Ising model on the stretched triangular lattice, with J₁, J₂, J₃, W and h

The infinite stretched triangular lattice consists of the integer points (x, y) with x + y even, with metric R² = x² + 5y². Each site has a spin σ = ±1, and H = Σ J σᵢσⱼ + Σ W σᵢσⱼσₖ − Σ h σᵢ, counting each pair once, with couplings labelled by symmetry class. W acts on every image of the triangle (−2,0), (0,0), (1,1) (4 per site).

class | R² | example | pairs per site
1 | 4 | (0,0) to (2,0) | 1
2 | 6 | (0,0) to (1,1) | 2
3 | 14 | (0,0) to (3,1) | 2

Bound the ground-state energy per site, E₀, for (J₁, J₂, J₃, W, h) = (3, −1, 1, −1, 1), (3, 2, 1, 1, 11) and (4, 3, 1, 1, 3).

With spatial averages M = ⟨σ⟩, C = ⟨σᵢσⱼ⟩ and T = ⟨σᵢσⱼσₖ⟩, the energy per site is E = J₁C₁ + 2J₂C₂ + 2J₃C₃ + 4WT − hM. An inequality that holds in every state of a small cluster can be averaged over all the cluster's symmetry images. That makes it a linear constraint on these moments in any configuration, periodic or not. Below, a, b, c, … are the values on a cluster's sites, in order, and brackets give the classes of their pairs. Each step adds a constraint that the last optimum violates, and minimizes E again. The steps were picked from a wider search, with the final certificate known.

For (3, −1, 1, −1, 1), E = −M + 3C₁ − 2C₂ + 2C₃ − 4T. Term by term, E ≥ −12 at the moments (M, C₁, C₂, C₃, T) = (1, −1, 1, −1, 1).
On the pair a (0,0), b (3,1) [in class 3], L₁ = ⟨(1−a)(1−b)⟩ = 1 − 2M + C₃ ≥ 0. It was −2 at the last optimum; now linear programming gives E ≥ −11 at (0, −1, 1, −1, 1).
On the triangle a (0,0), b (2,0), c (1,1) [ab in class 1; ac, bc in 2], ⟨(a+b−c)²⟩ = 3 + 2C₁ − 4C₂ ≥ 1, as the sum is odd, so L₂ = 1 + C₁ − 2C₂ ≥ 0. It was −2; now E ≥ −9 at (0, −1, 0, −1, 1).
On (−2,0), (0,0), (1,1) [ab in 1; bc in 2; ac in 3], (a+b+c)² ≥ 1 gives L₃ = 1 + C₁ + C₂ + C₃ ≥ 0. It was −1; now E ≥ −23/3 at (0, −1/3, 1/3, −1, 1).
On (−2,0), (0,0), (1,1) [ab in 1; bc in 2; ac in 3; abc in T], L₄ = ⟨(1−a)(1−b)(1−c)⟩ = 1 − 3M + C₁ + C₂ + C₃ − T ≥ 0. It was −1; now E ≥ −22/3 at (−1/3, −1/3, 1/3, −1, 1).
On the sites of L₁, L₅ = ⟨(1+a)(1+b)⟩ = 1 + 2M + C₃ ≥ 0. It was −2/3; now E ≥ −62/9 at (−1/3, −7/9, 1/9, −1/3, 1).
On the sites of L₄, L₆ = ⟨(1+a)(1+b)(1−c)⟩ = 1 + M + C₁ − C₂ − C₃ − T ≥ 0. It was −8/9; now E ≥ −46/7 at (−1/7, −1/7, 3/7, −5/7, 1).
On the sites of L₄, L₇ = ⟨(1+a)(1−b)(1+c)⟩ = 1 + M − C₁ − C₂ + C₃ − T ≥ 0. It was −8/7; now E ≥ −28/5 at (−1/5, −3/5, 1/5, −3/5, 3/5).
The certificate is E + 28/5 = (7/10)L₂ + (9/10)L₃ + (5/4)L₄ + (29/20)L₆ + (13/10)L₇, in which no term is negative. From above, a search of periodic cells suggests σ = +1 only where x ≡ 0, 1 mod 5 (5-site cell). Per cell 4 of 5, 4 of 10 and 8 of 10 pairs are antiparallel, which matches the optimum, so E₀ = −28/5.
Relative to the ordering energy (a uniformly random configuration’s energy minus this one’s), 28/5, the gap went 114%, 96%, 61%, 37%, 31%, 23%, 17%, 0, and dropping one constraint reopens it to 25% (L₂), 36% (L₄), 23% (L₆) or 17% (L₇). Dropping just L₃ costs nothing. The simpler choice of σ = −1 only where x − y ≡ 0 mod 4 (2-site cell) has moments (0, −1, 0, 0, 0), so the certificate's nonzero term is L₇ = 2, and it lies (13/10)·2 = 13/5 above the lower bound.

For (3, 2, 1, 1, 11), E = −11M + 3C₁ + 4C₂ + 2C₃ + 4T. With L₁ to L₇, E ≥ −14 at (1, 1, −1, 1, −1).
On (0,0), (1,1) [in class 2], L₈ = ⟨(1−a)(1−b)⟩ = 1 − 2M + C₂ ≥ 0. It was −2; now E ≥ −23/2 at (1/2, −1, 0, 1/2, −1).
On (0,0), (2,0) [in class 1], L₉ = ⟨(1−a)(1−b)⟩ = 1 − 2M + C₁ ≥ 0. It was −1; now E ≥ −32/3 at (1/3, −1/3, −1/3, −1/3, −1).
On the parallelogram a (0,0), b (2,0), c (−1,1), d (1,1), add these lines, whose means follow the arrows:
  −(a + d) → −2M
  ab + cd → 2C₁
  2ad + ac + bd → 4C₂
  abc + bcd → 2T
Over 2⁴ states the least sum is −2, so L₁₀ = 1 − M + C₁ + 2C₂ + T ≥ 0. It was −4/3; now E ≥ −44/5 at (3/5, 1/5, 1/5, 1/5, −1).
On the sites of L₄, L₁₁ = ⟨(1−a)(1+b)(1−c)⟩ = 1 − M − C₁ − C₂ + C₃ + T ≥ 0. It was −4/5; now E ≥ −15/2 at (1/2, 0, 0, 0, −1/2).
The certificate is E + 15/2 = (3/8)L₁ + (7/8)L₈ + (9/4)L₉ + (19/8)L₁₀ + (13/8)L₁₁. Take σ = −1 only at (0,0), with periods (4,0), (2,2) (4-site cell). Per cell 2 of 4, 4 of 8 and 4 of 8 pairs are antiparallel, which matches the optimum, so E₀ = −15/2.
Relative to the ordering energy, 15/2, the gap went 87%, 53%, 42%, 17%, 0, and dropping one constraint reopens it to 16% (L₈), 20% (L₉), 42% (L₁₀) or 17% (L₁₁). Dropping just L₁ costs nothing. For general couplings the multipliers are (2J₁ + 4J₂ + 20J₃ − 20W − h)/8 on L₁, (4J₂ + 3h − 6J₁ − 12J₃ − 4W)/8 on L₈, (2J₁ − 4J₂ − 4J₃ + 4W + h)/4 on L₉, (2J₁ + 4J₂ + 4J₃ + 12W − h)/8 on L₁₀ and (20W + h − 2J₁ − 4J₂ − 4J₃)/8 on L₁₁. Varying h alone, the proof holds for 26/3 ≤ h ≤ 14. Below 26/3 the structure is beaten by σ = −1 only where x ≡ 0, 1 mod 5 (5-site cell), with moments (1/5, −3/5, 1/5, −3/5, −3/5).

For (4, 3, 1, 1, 3), E = −3M + 4C₁ + 6C₂ + 2C₃ + 4T. With L₁ to L₁₁, E ≥ −29/5 at (−1/5, −3/5, 1/5, −3/5, −1).
On the sites of L₄, L₁₂ = ⟨(1+a)(1+b)(1+c)⟩ = 1 + 3M + C₁ + C₂ + C₃ + T ≥ 0. It was −8/5; now E ≥ −27/5 at (1/5, −3/5, 1/5, −3/5, −3/5).
The certificate is E + 27/5 = (21/20)L₁ + (7/20)L₂ + (61/20)L₁₀ + (7/40)L₁₁ + (31/40)L₁₂. Take σ = −1 only where x ≡ 0, 1 mod 5 (5-site cell). Per cell 4 of 5, 4 of 10 and 8 of 10 pairs are antiparallel, which matches the optimum, so E₀ = −27/5.
Relative to the ordering energy, 27/5, the gap went 7.4%, 0, and dropping one constraint reopens it to 77% (L₁₀), 2.3% (L₁₁) or 7.4% (L₁₂). Dropping just L₁ or L₂ costs nothing. As T = −3/5 − (11/20)L₁ + (3/20)L₂ + (9/20)L₁₀ + (23/40)L₁₁ − (1/40)L₁₂, any configuration within ε of E₀ has −3/5 − (11/21)ε ≤ T ≤ −3/5 + (23/7)ε.

The searches whose results were kept took 0.7 s.